Is the CCSD density matrix that of any state? Cyclopropenone (C₃H₂O) with C1–O at 1.7 Å, (8e, 8o)

The model geometry is planar C2v, with these bond lengths in Å: C1–O 1.19; C1–C2, C1–C3 1.43; C2–C3 1.35; C2–H1, C3–H2 1.07. Angle: H1–C2–C1 153°. From there C1–O is set to 1.7 Å, the pieces moving rigidly. H is the Coulomb Hamiltonian of 8 electrons in the 8 natural orbitals of a ¹A₁ CASSCF/cc-pVDZ solution, with 10 inner orbitals (6 a₁, 4 b₂) kept full. This finite model is defined by its integrals in double precision, and its lower bounds say nothing about the continuum.

Orbitals (C2v labels; main atomic weights):
1 (a₁): σ(C2–C3); C2/C3 2p 80%, C2/C3 2s 14%
2 (b₁): π(C–C); C2/C3 2p 78%, C1 2p 21%
3 (a₁): σ(C1–O); O 2p 49%, C1 2p 28%
4 (b₁): π(C1–O); O 2p 80%, C1 2p 14%
5 (b₁): π*(C–O, C–C); C1 2p 60%, O 2p 19%
6 (a₁): σ*(C1–O); O 2p 50%, C1 2s 22%
7 (a₂): π*(C2–C3); C2/C3 2p 99%
8 (b₂): σ*(C2–C3); C2/C3 2p 60%, C2/C3 2s 33%

The determinant Φ with occupations |22220000⟩ lies at −189.3700 hartree. E is H's lowest singlet eigenvalue, in millihartree (mEh) from there, and −E will be called the correlation energy. Which positivity conditions do the CCSD moments break, and does that take the CCSD energy below E?

Energy bounds are rounded outwards (lower ones down, upper ones up), and the Hartree–Fock, MP2, CCSD and CCSD(T) energies towards E. The bounds' gaps, and the percentages that follow, come from the printed numbers.

⟨H⟩ is linear in the one- and two-electron density matrices (the moments), so its minimum under conditions that every state obeys is a lower bound, here certified in interval arithmetic. The minimizing moments are called the optimum. With annihilators a, occupations n = a†a and their total N, ⟨B†B⟩ ≥ 0 for any linear combination B of monomials aa (D), a†a† (Q) or a†a (G). For aaa (T1) or a†aa (T2), the three-electron terms cancel in ⟨B†B + BB†⟩ ≥ 0. The moments are spin-invariant, and obey the sum rules ⟨X(N − 8)⟩ = ⟨XS_z⟩ = 0 for X = 1 or a†a.

Full CI (480 ¹A₁ functions) gives a state Ψ with the leading weights |22220000⟩ 0.873, |22111100⟩ 0.035, |22202000⟩ 0.022, |22020200⟩ 0.020, |20220020⟩ 0.014, |11220011⟩ 0.0085. Ψ proves E ≤ −162.869 and is numerically exact, so a lower bound's gap to that is its own slack. MP2, CCSD (iterated from the CISD amplitudes) and CCSD(T) are floating-point values for the same H, on the restricted Hartree–Fock solution that Φ relaxes to. Its HOMO–LUMO gap is 0.58 hartree. In mEh from Φ, it lies at −17.940, MP2 at −114.778, CCSD at −157.188 and CCSD(T) at −161.184.

The CCSD moments are symmetrized matrix elements between its left (Λ) and right states. They obey the sum rules and give its energy, but since the two states differ, squares need not be positive. Like the optima, they are uncertified. In this selection, n with no arrow counts both spins, and S is an orbital's spin.
rounded mean of | Ψ | CCSD | DQG+T1+T2 | DQG
n₁ | 1.978 | 1.979 | 1.977 | 1.971
n₂ | 1.950 | 1.953 | 1.948 | 1.937
n₃ | 1.906 | 1.915 | 1.901 | 1.891
n₄ | 1.896 | 1.922 | 1.892 | 1.867
n₅ | 0.103 | 0.077 | 0.107 | 0.122
n₆ | 0.095 | 0.087 | 0.100 | 0.112
n₇ | 0.051 | 0.046 | 0.052 | 0.072
n₈ | 0.022 | 0.022 | 0.023 | 0.028
a†₅↑a†₅↓a₄↓a₄↑ | −0.153 | −0.121 | −0.153 | −0.167
a†₆↑a†₆↓a₃↓a₃↑ | −0.148 | −0.138 | −0.151 | −0.171
a†₇↑a†₇↓a₂↓a₂↑ | −0.122 | −0.121 | −0.123 | −0.133
S₃·S₆ | −0.023 | −0.024 | −0.023 | −0.024
S₄·S₅ | −0.021 | −0.023 | −0.022 | −0.021

An eigenvalue is the least value of a condition's mean square over B with coefficients of norm 1. For the CCSD moments:
condition | eigenvalue | its operator B
D | −0.00073 | 0.95 a₅↓a₅↑ − 0.27 a₇↓a₇↑ + 0.12 a₄↓a₄↑ + …
Q | −0.00074 | 0.97 a†₄↑a†₄↓ − 0.14 a†₂↑a†₂↓ + 0.12 a†₅↑a†₅↓ + …
G | −0.0013 | 0.53 a†₄↑a₅↑ + 0.53 a†₄↓a₅↓ + 0.46 a†₃↑a₆↑ + 0.46 a†₃↓a₆↓ + …
T1 | −0.00048 | 0.62 a₆↓a₆↑a₄↑ + 0.58 a₆↑a₅↑a₃↓ − 0.41 a₆↓a₅↑a₃↑ + 0.18 a₆↓a₆↑a₂↑ − 0.17 a₆↑a₅↓a₃↑ + …
T2 | −0.0021 | 0.40 a†₃↓a₆↓a₄↑ − 0.38 n₅↑a₄↑ + 0.33 a†₃↑a₆↑a₄↑ + 0.31 a†₄↓a₅↓a₄↑ − 0.30 n₄↑a₅↑ + …

CCSD violates D, for example on orbitals 4 [π(C1–O)], 5 [π*(C–O, C–C)] and 7 [π*(C2–C3)]. Take B₁ = a₇↓a₄↑ and B₂ = a₇↓a₅↑.
rounded mean of | Ψ | CCSD
B₁†B₁ = n₄↑n₇↓ | 0.02190 | 0.02183
B₂†B₂ = n₅↑n₇↓ | 0.00141 | −0.00004
B₁†B₂ = n₇↓a†₄↑a₅↑ | 0.00046 | 0.00163
The last column's −0.00004 for B₂ is already impossible, and the cross term makes it worse. For B = B₁ − 8B₂, ⟨B†B⟩ = 0.02183 − 64×0.00004 − 16×0.00163 = −0.00681, against 0.10478 in Ψ.

CCSD violates Q, for example on orbitals 4 [π(C1–O)], 5 [π*(C–O, C–C)] and 6 [σ*(C1–O)]. Take B₁ = a†₅↑a†₅↓, B₂ = a†₆↑a†₆↓ and B₃ = a†₄↑a†₄↓.
rounded mean of | Ψ | CCSD
B₁†B₁ = (1−n₅↑)(1−n₅↓) = 1 − n₅↑ − n₅↓ + n₅↑n₅↓ | 0.9290 | 0.9407
B₂†B₂ = (1−n₆↑)(1−n₆↓) = 1 − n₆↑ − n₆↓ + n₆↑n₆↓ | 0.9322 | 0.9359
B₃†B₃ = (1−n₄↑)(1−n₄↓) = 1 − n₄↑ − n₄↓ + n₄↑n₄↓ | 0.0310 | 0.0172
B₁†B₂ = a₅↓a₅↑a†₆↑a†₆↓ = a†₆↑a†₆↓a₅↓a₅↑ | 0.0124 | 0.0124
B₁†B₃ = a₅↓a₅↑a†₄↑a†₄↓ = a†₄↑a†₄↓a₅↓a₅↑ | −0.1527 | −0.1206
B₂†B₃ = a₆↓a₆↑a†₄↑a†₄↓ = a†₄↑a†₄↓a₆↓a₆↑ | −0.0428 | −0.0487
For B = 2B₁ + B₂ + 16B₃, the last column gives ⟨B†B⟩ = 4×0.9407 + 0.9359 + 256×0.0172 + 4×0.0124 − 64×0.1206 − 32×0.0487 = −0.1253, against 1.4914 in Ψ.

CCSD violates G, for example on orbitals 3 [σ(C1–O)], 4 [π(C1–O)], 5 [π*(C–O, C–C)] and 6 [σ*(C1–O)]. Take B₁ = a†₅↑a₄↓, B₂ = a†₃↑a₆↓ and B₃ = a†₄↑a₅↓.
rounded mean of | Ψ | CCSD
B₁†B₁ = n₄↓(1−n₅↑) = n₄↓ − n₄↓n₅↑ | 0.9276 | 0.9393
B₂†B₂ = (1−n₃↑)n₆↓ = n₆↓ − n₃↑n₆↓ | 0.0273 | 0.0224
B₃†B₃ = (1−n₄↑)n₅↓ = n₅↓ − n₄↑n₅↓ | 0.0314 | 0.0170
B₁†B₂ = a†₄↓a₅↑a†₃↑a₆↓ = −a†₃↑a†₄↓a₆↓a₅↑ | −0.0471 | −0.0452
B₁†B₃ = a†₄↓a₅↑a†₄↑a₅↓ = −a†₄↑a†₄↓a₅↓a₅↑ | 0.1527 | 0.1206
B₂†B₃ = a†₆↓a₃↑a†₄↑a₅↓ = −a†₄↑a†₆↓a₅↓a₃↑ | −0.0141 | −0.0123
For B = B₁ − 3B₂ − 9B₃, the last column gives ⟨B†B⟩ = 0.9393 + 9×0.0224 + 81×0.0170 + 6×0.0452 − 18×0.1206 − 54×0.0123 = −0.0459, against 0.4893 in Ψ.

CCSD violates T1, for example on orbitals 1 [σ(C2–C3)], 2 [π(C–C)], 3 [σ(C1–O)], 4 [π(C1–O)], 5 [π*(C–O, C–C)] and 6 [σ*(C1–O)]. Take B₁ = a₆↓a₆↑a₂↑, B₂ = a₆↓a₆↑a₄↑, B₃ = a₆↑a₅↑a₁↓ and B₄ = a₆↑a₅↑a₃↓ (braces are anticommutators).
rounded mean of | Ψ | CCSD
{B₁†, B₁} = n₂↑n₆↑n₆↓ + (1−n₂↑)(1−n₆↑)(1−n₆↓) = 1 − n₂↑ − n₆↑ − n₆↓ + n₂↑n₆↑ + n₂↑n₆↓ + n₆↑n₆↓ | 0.04850 | 0.04518
{B₂†, B₂} = n₄↑n₆↑n₆↓ + (1−n₄↑)(1−n₆↑)(1−n₆↓) | 0.04770 | 0.03702
{B₃†, B₃} = n₁↓n₅↑n₆↑ + (1−n₁↓)(1−n₅↑)(1−n₆↑) | 0.01851 | 0.01515
{B₄†, B₄} = n₃↓n₅↑n₆↑ + (1−n₃↓)(1−n₅↑)(1−n₆↑) | 0.00989 | 0.00976
{B₁†, B₂} = [n₆↑n₆↓ − (1−n₆↑)(1−n₆↓)]a†₂↑a₄↑ = −(1 − n₆↑ − n₆↓)a†₂↑a₄↑ | −0.00487 | −0.00471
{B₁†, B₃} = −[n₆↑ + (1−n₆↑)]a†₂↑a†₆↓a₅↑a₁↓ = −a†₂↑a†₆↓a₅↑a₁↓ | −0.00030 | −0.00026
{B₁†, B₄} = −[n₆↑ + (1−n₆↑)]a†₂↑a†₆↓a₅↑a₃↓ = −a†₂↑a†₆↓a₅↑a₃↓ | −0.00215 | −0.00236
{B₂†, B₃} = −[n₆↑ + (1−n₆↑)]a†₄↑a†₆↓a₅↑a₁↓ = −a†₄↑a†₆↓a₅↑a₁↓ | −0.00007 | −0.00030
{B₂†, B₄} = −[n₆↑ + (1−n₆↑)]a†₄↑a†₆↓a₅↑a₃↓ = −a†₄↑a†₆↓a₅↑a₃↓ | −0.01858 | −0.01829
{B₃†, B₄} = [n₅↑n₆↑ − (1−n₅↑)(1−n₆↑)]a†₁↓a₃↓ = −(1 − n₅↑ − n₆↑)a†₁↓a₃↓ | −0.00227 | −0.00221
For B = B₁ + 4B₂ + B₃ + 8B₄, the last column gives ⟨B†B + BB†⟩ = 0.04518 + 16×0.03702 + 0.01515 + 64×0.00976 − 8×0.00471 − 2×0.00026 − 16×0.00236 − 8×0.00030 − 64×0.01829 − 16×0.00221 = −0.00699, against 0.16321 in Ψ.

CCSD violates T2, for example on orbitals 2 [π(C–C)], 3 [σ(C1–O)], 4 [π(C1–O)], 5 [π*(C–O, C–C)] and 6 [σ*(C1–O)]. Take B₁ = a†₃↓a₆↑a₂↑, B₂ = a†₃↓a₆↑a₄↑ and B₃ = a†₆↓a₆↑a₅↑.
rounded mean of | Ψ | CCSD
{B₁†, B₁} = n₂↑(1−n₃↓)n₆↑ + (1−n₂↑)n₃↓(1−n₆↑) = n₃↓ − n₂↑n₃↓ + n₂↑n₆↑ − n₃↓n₆↑ | 0.04867 | 0.04459
{B₂†, B₂} = (1−n₃↓)n₄↑n₆↑ + n₃↓(1−n₄↑)(1−n₆↑) | 0.04774 | 0.03705
{B₃†, B₃} = n₅↑n₆↑(1−n₆↓) + (1−n₅↑)(1−n₆↑)n₆↓ | 0.00955 | 0.00938
{B₁†, B₂} = [(1−n₃↓)n₆↑ − n₃↓(1−n₆↑)]a†₂↑a₄↑ = −(n₃↓ − n₆↑)a†₂↑a₄↑ | −0.00510 | −0.00483
{B₁†, B₃} = [n₆↑ + (1−n₆↑)]a†₂↑a†₆↓a₅↑a₃↓ = a†₂↑a†₆↓a₅↑a₃↓ | 0.00215 | 0.00236
{B₂†, B₃} = [n₆↑ + (1−n₆↑)]a†₄↑a†₆↓a₅↑a₃↓ = a†₄↑a†₆↓a₅↑a₃↓ | 0.01858 | 0.01829
For B = B₁ + 4B₂ − 8B₃, the last column gives ⟨B†B + BB†⟩ = 0.04459 + 16×0.03705 + 64×0.00938 − 8×0.00483 − 16×0.00236 − 64×0.01829 = −0.00925, against 0.15939 in Ψ.

The lower bounds L are:
conditions | L | gap over −E | seconds
DQ | −1450.118 | 790% | 0.08
DQG | −183.996 | 13% | 0.2
DQG+T1 | −170.398 | 4.6% | 0.3
DQG+T1+T2 | −164.832 | 1.2% | 2.4
Each comes with an identity ⟨H⟩ − L = a sum of squares, which holds for any moments that obey the sum rules. Split by condition, the certificates found give, in mEh:
certificate | moments | D | Q | G | T1 | T2 | rounding | ⟨H⟩ − L
DQ | Ψ | 628.941 | 658.307 | – | – | – | 0.001 | 1287.249
DQ | CCSD | 630.508 | 662.422 | – | – | – | 0.000 | 1292.930
DQG | Ψ | 1.246 | 2.823 | 17.058 | – | – | 0.000 | 21.127
DQG | CCSD | 1.194 | 3.959 | 21.656 | – | – | −0.001 | 26.808
DQG+T1 | Ψ | 0.482 | 0.635 | 4.023 | 2.390 | – | −0.001 | 7.529
DQG+T1 | CCSD | 0.618 | 0.535 | 9.251 | 2.806 | – | 0.000 | 13.210
DQG+T1+T2 | Ψ | 0.027 | 0.006 | 0.964 | 0.037 | 0.929 | 0.000 | 1.963
DQG+T1+T2 | CCSD | 0.121 | 0.029 | 3.150 | 0.092 | 4.252 | 0.000 | 7.644

CCSD is at least 5.681 mEh above E (about 3.5% of −E), although no state has its moments. CCSD(T) is at least 1.685 mEh above E (about 1.0% of −E). MP2 is at least 48.091 mEh above E (about 30% of −E).